Consistent marginals for the spin-1 Heisenberg chain with single-ion anisotropy and a field along z

Each site n ∈ ℤ has a spin Sₙ of length 1 (ħ = 1), and

H = Σₙ [Sₙ·Sₙ₊₁ + (Sᶻₙ)² − 0.5 Sᶻₙ].

Bound the ground-state energy per site, e, by requiring a cluster's density matrix to look translation invariant.

Gaps and percentages come from the printed, rounded numbers, unless stated otherwise.

On S₁S₂S₃, sharing each term equally among its copies gives

K = (1/2) (S₁·S₂ + S₂·S₃) + (1/3) [(Sᶻ₁)² + (Sᶻ₂)² + (Sᶻ₃)²] − (1/6) (Sᶻ₁ + Sᶻ₂ + Sᶻ₃),

whose translates add up to H. The lowest sectors of K begin at −0.666 for total Sᶻ = −1 (6 states), −1.0631 for 0 (7) and −0.999 for 1 (6). The lowest is a root of 18λ³ − 15λ² − 25λ + 12. So e ≥ −1.0631 (bounds are verified and rounded outwards). Averaged over translations, the true state has the same reduced density matrix (marginal) on S₁S₂ and S₂S₃, and minimizing ⟨K⟩ under that condition raises the bound to −1.0048. To see what matters, each row below requires one more operator to have the same mean on all its copies in the cluster. Each was picked for its gain and simplicity, from up to 13 tried at that step. Any last rows that gained almost nothing are left out.

operator | copies' means in the previous optimal density matrix | e ≥ | part of the full gain so far | lost if only this row is dropped (from unrounded values)
(Sᶻₙ)² | 0.33, 0.49, 0.33 | −1.0258 | 64% | 97%
Sᶻₙ | 0.28, −0.09, 0.28 | −1.0071 | 96% | under 0.1%
Sᶻₙ(Sᶻₙ₊₁)² | 0.007, 0.0004 | −1.0066 | 97% | 0.8%

The multipliers of these conditions add terms that cancel between translates. Rounded, they give the certificate

K′ = 0.5 S₁·S₂ + 0.5 S₂·S₃ + 0.04 (Sᶻ₁)² + 0.92 (Sᶻ₂)² + 0.04 (Sᶻ₃)² − 0.18 Sᶻ₁ − 0.16 Sᶻ₂ − 0.16 Sᶻ₃ + 0.14 Sᶻ₁(Sᶻ₂)² − 0.14 Sᶻ₂(Sᶻ₃)².

On |1, 1, −1⟩, |1, 0, 0⟩, |1, −1, 1⟩, |0, 1, 0⟩, |0, 0, 1⟩, |−1, 1, 1⟩ the matrix is [[0.82, 0.5, 0, 0, 0, 0], [0.5, −0.14, 0.5, 0.5, 0, 0], [0, 0.5, 0.1, 0, 0.5, 0], [0, 0.5, 0, 0.76, 0.5, 0], [0, 0, 0.5, 0.5, −0.12, 0.5], [0, 0, 0, 0, 0.5, 0.58]]. The lowest sectors of K′ begin at −0.842 for total Sᶻ = −1, −1.006 for 0 and −1.00991 for 1. So e ≥ −1.0100. The last row's −1.0066 uses the multipliers before rounding, and the full −1.0048 uses all the conditions, in separate certificates.

On S₁…S₄, equal shares give −1.0093, and equal marginals on S₁S₂S₃ and S₂S₃S₄ give −0.9530.

operator | copies' means in the previous optimal density matrix | e ≥ | part of the full gain so far | lost if only this row is dropped (from unrounded values)
(Sₙ·Sₙ₊₁)² | 3.11, 2.30, 3.11 | −0.9846 | 44% | under 0.1%
(Sᶻₙ)²(Sᶻₙ₊₁)² | 0.225, 0.299, 0.225 | −0.9682 | 73% | under 0.1%
Sᶻₙ | 0.27, 0.02, 0.02, 0.27 | −0.9579 | 91% | 18%
(Sᶻₙ)² | 0.422, 0.448, 0.448, 0.422 | −0.9545 | 97% | 5%
SˣₙSˣₙ₊₁ + SʸₙSʸₙ₊₁ | −1.133, −1.129, −1.133 | −0.9540 | 98% | 0.9%

Rounded, the multipliers of these conditions give

K″ = 0.34 S₁·S₂ + 0.32 S₂·S₃ + 0.34 S₃·S₄ + 0.06 (Sᶻ₁)² + 0.44 (Sᶻ₂)² + 0.44 (Sᶻ₃)² + 0.06 (Sᶻ₄)² − 0.08 Sᶻ₁ − 0.17 Sᶻ₂ − 0.17 Sᶻ₃ − 0.08 Sᶻ₄ + 0.02 (Sᶻ₁)²(Sᶻ₂)² − 0.04 (Sᶻ₂)²(Sᶻ₃)² + 0.02 (Sᶻ₃)²(Sᶻ₄)² − 0.12 (Sˣ₁Sˣ₂ + Sʸ₁Sʸ₂) + 0.24 (Sˣ₂Sˣ₃ + Sʸ₂Sʸ₃) − 0.12 (Sˣ₃Sˣ₄ + Sʸ₃Sʸ₄).

The multiplier of (Sₙ·Sₙ₊₁)² rounds to zero. The lowest sectors of K″ begin at −0.797 for total Sᶻ = −1, −0.95475 for 0 and −0.951 for 1. So e ≥ −0.9548. The last row's −0.9540 uses the multipliers before rounding, and the full −0.9530 uses all the conditions, in separate certificates.

Matrix-product states of bond dimension χ give e ≤ −0.838 (χ = 2), −0.868 (χ = 4), −0.874 (χ = 8) and −0.875 (χ = 16 to 32). The best product state found has −0.586, so the correlation energy is about 0.289. The table's three lower bounds impose no condition, equal means for the terms of H, and equal marginals. The gap from the third to −0.875 is given relative to the correlation energy.

cluster | states | no condition | terms of H | marginals | gap | time
S₁S₂ | 9 | −1.415 | −1.415 | −1.415 | 187% | 0.4 s
S₁S₂S₃ | 27 | −1.0631 | −1.0071 | −1.0048 | 45% | 0.06 s
S₁…S₄ | 81 | −1.0093 | −0.9543 | −0.9530 | 27% | 0.1 s
S₁…S₅ | 243 | −0.968 | −0.924 | −0.922 | 16% | 0.4 s

Hence −0.922 ≤ e ≤ −0.875. The lower bound comes from the marginals on S₁…S₅, by a separate certificate that is not printed. On S₁…S₅, operators outside H close 4% of the gap left at −0.924.

uncertified mean | optimum on 3 spins | on 5 | trial state
Sₙ·Sₙ₊₁ | −1.398 | −1.318 | −1.269
(Sᶻₙ)² | 0.417 | 0.436 | 0.435
Sᶻₙ | 0.048 | 0.080 | 0.082
Sᶻₙ(Sᶻₙ₊₁)² | 0.002 | 0.010 | 0.011

The optimum has entropy 0.60 bits on S₁S₂S₃ but 1.48 on S₁S₂, a drop that no translation-invariant state can have. On S₁…S₅ the drop is 0.61 bits.

With coefficient g on O = Sᶻₙ, equal marginals within S₁…S₅ and freshly optimized trial states with χ ≤ 16 give:

g | e ≥ | e ≤ | product state | gap | ⟨O⟩ at the optimum | in the trial state
−0.25 | −0.910 | −0.859 | −0.568 | 18% | 0.015 | 0.041
−0.5 | −0.922 | −0.875 | −0.586 | 16% | 0.080 | 0.082
−0.75 | −0.948 | −0.900 | −0.615 | 17% | 0.124 | 0.123
−1 | −0.987 | −0.936 | −0.656 | 18% | 0.195 | 0.165
−1.5 | −1.088 | −1.040 | −0.775 | 18% | 0.217 | 0.251